Two proposed lower bounds for three attracting masses, 2, 2 and 7

In the 3D continuum (ħ = 1), three particles with masses 2, 2 and 7 have
H = p₁²/4 + p₂²/4 + p₃²/14 − 3/r₁₂ − 1/r₁₃ − 2/r₂₃.
E is the bottom of the spectrum at zero total momentum, with no exchange symmetry imposed.
Test these claims.
(a) The local energy of exp(−3r₁₂/2 − 7r₁₃/9 − 14r₂₃/9) is at least its value for a large triangle, where the 1/r terms vanish and no cosine exceeds 1: E ≥ (−9/2 − 7/9 − 28/9 − 7/3 − 14/3 − 56/81)/4.
(b) The local energy of exp(−3r₁₂ − 14r₁₃/9 − 28r₂₃/9) is −151/18 − (7/3)·cos θ₁ − (14/3)·cos θ₂ − (56/81)·cos θ₃, with θᵢ the angle at i. A triangle's cosines sum to at most 3/2, at 60°, so E ≥ −151/18 − (7/3 + 14/3 + 56/81)/2.

Final and intermediate bounds are rounded outwards (lower ones down, upper ones up) unless marked otherwise, with their coefficients rounded in the safe direction. The gap comes from the printed bounds.

1. A trial state. Any state's mean energy bounds E from above. Put r₁₂ = x + y, r₁₃ = x + z, r₂₃ = y + z, with volume r₁₂r₁₃r₂₃ dx dy dz. For the weight exp(−αx − βy − γz), let Π = αβγ. In units of 1/Π³, the overlap (the integral of 1) is 2(α + β + γ)(αβ + αγ + βγ) − 4Π, and the integral of 1/r₁₂ is 2α²β² + (α + β + γ)Π. By parts, ψ = e^(−F) has ⟨p²⟩ = ⟨∇²F⟩/2. Take ψ = exp(−3r₁₂/2 − 3r₁₃/2 − 2r₂₃).
ψ² has (α, β, γ) = (6, 7, 7), Π = 294 and overlap 2·20·133 − 4·294 = 4144. 1/r₁₂ gives 2·42² + 5880 = 9408, 1/r₁₃ gives 2·42² + 5880 = 9408 and 1/r₂₃ gives 2·49² + 5880 = 10682.
Then p₁² gives (3/2)·9408 + (3/2)·9408 = 28224, p₂² gives (3/2)·9408 + 2·10682 = 35476 and p₃² gives (3/2)·9408 + 2·10682 = 35476. The kinetic energy is (1/4)·28224 + (1/4)·35476 + (1/14)·35476 = 18459 and the net attraction is 3·9408 + 9408 + 2·10682 = 58996.
Multiplying the exponents by λ gives ⟨H⟩ ≤ 4.4544λ² − 14.236λ. At λ ≈ 1.598, E ≤ −14.236²/(4·4.4544) ≤ −11.37.

2. A bound that holds. Each of these momenta is conjugate to its pair's separation, and is squared using p₁ + p₂ + p₃ = 0:
k₁₂ = 0.6p₁ − 0.4p₂, k₁₂² = 0.6p₁² + 0.4p₂² − 0.24p₃²
k₁₃ = 0.6p₁ − 0.4p₃, k₁₃² = 0.6p₁² − 0.24p₂² + 0.4p₃²
k₂₃ = p₂/2 − p₃/2, k₂₃² = −p₁²/4 + p₂²/2 + p₃²/2
The kinetic energy is at least 0.397k₁₂² + 0.118k₁₃² + 0.239k₂₃², term by term:
p₁²: 0.6·0.397 + 0.6·0.118 − (1/4)·0.239 ≤ 1/4
p₂²: 0.4·0.397 − 0.24·0.118 + (1/2)·0.239 ≤ 1/4
p₃²: −0.24·0.397 + 0.4·0.118 + (1/2)·0.239 ≤ 1/14
As ak² − g/r ≥ −g²/(4a), E ≥ −(9/0.397 + 1/0.118 + 4/0.239)/4 ≥ −11.98.

3. The claims.
(a) comes to −4.03 (rounded down), and is false: the trial state lies at least 7.34 below it. Those exponents are half the cusp values, so −3/(2r₁₂) − 1/(2r₁₃) − 1/r₂₃ is left over and the local energy has no lower bound.
(b) comes to −12.23 (rounded up). That's true, as E ≥ −11.98, but the argument fails. With unequal weights the equilateral triangle isn't the worst: the cosine terms reach 14/3 + 7/3 − 56/81 ≈ 6.309, not 3.846.

Result: −11.98 ≤ E ≤ −11.37. The gap is 5.4% of the trial state's total binding, 11.37.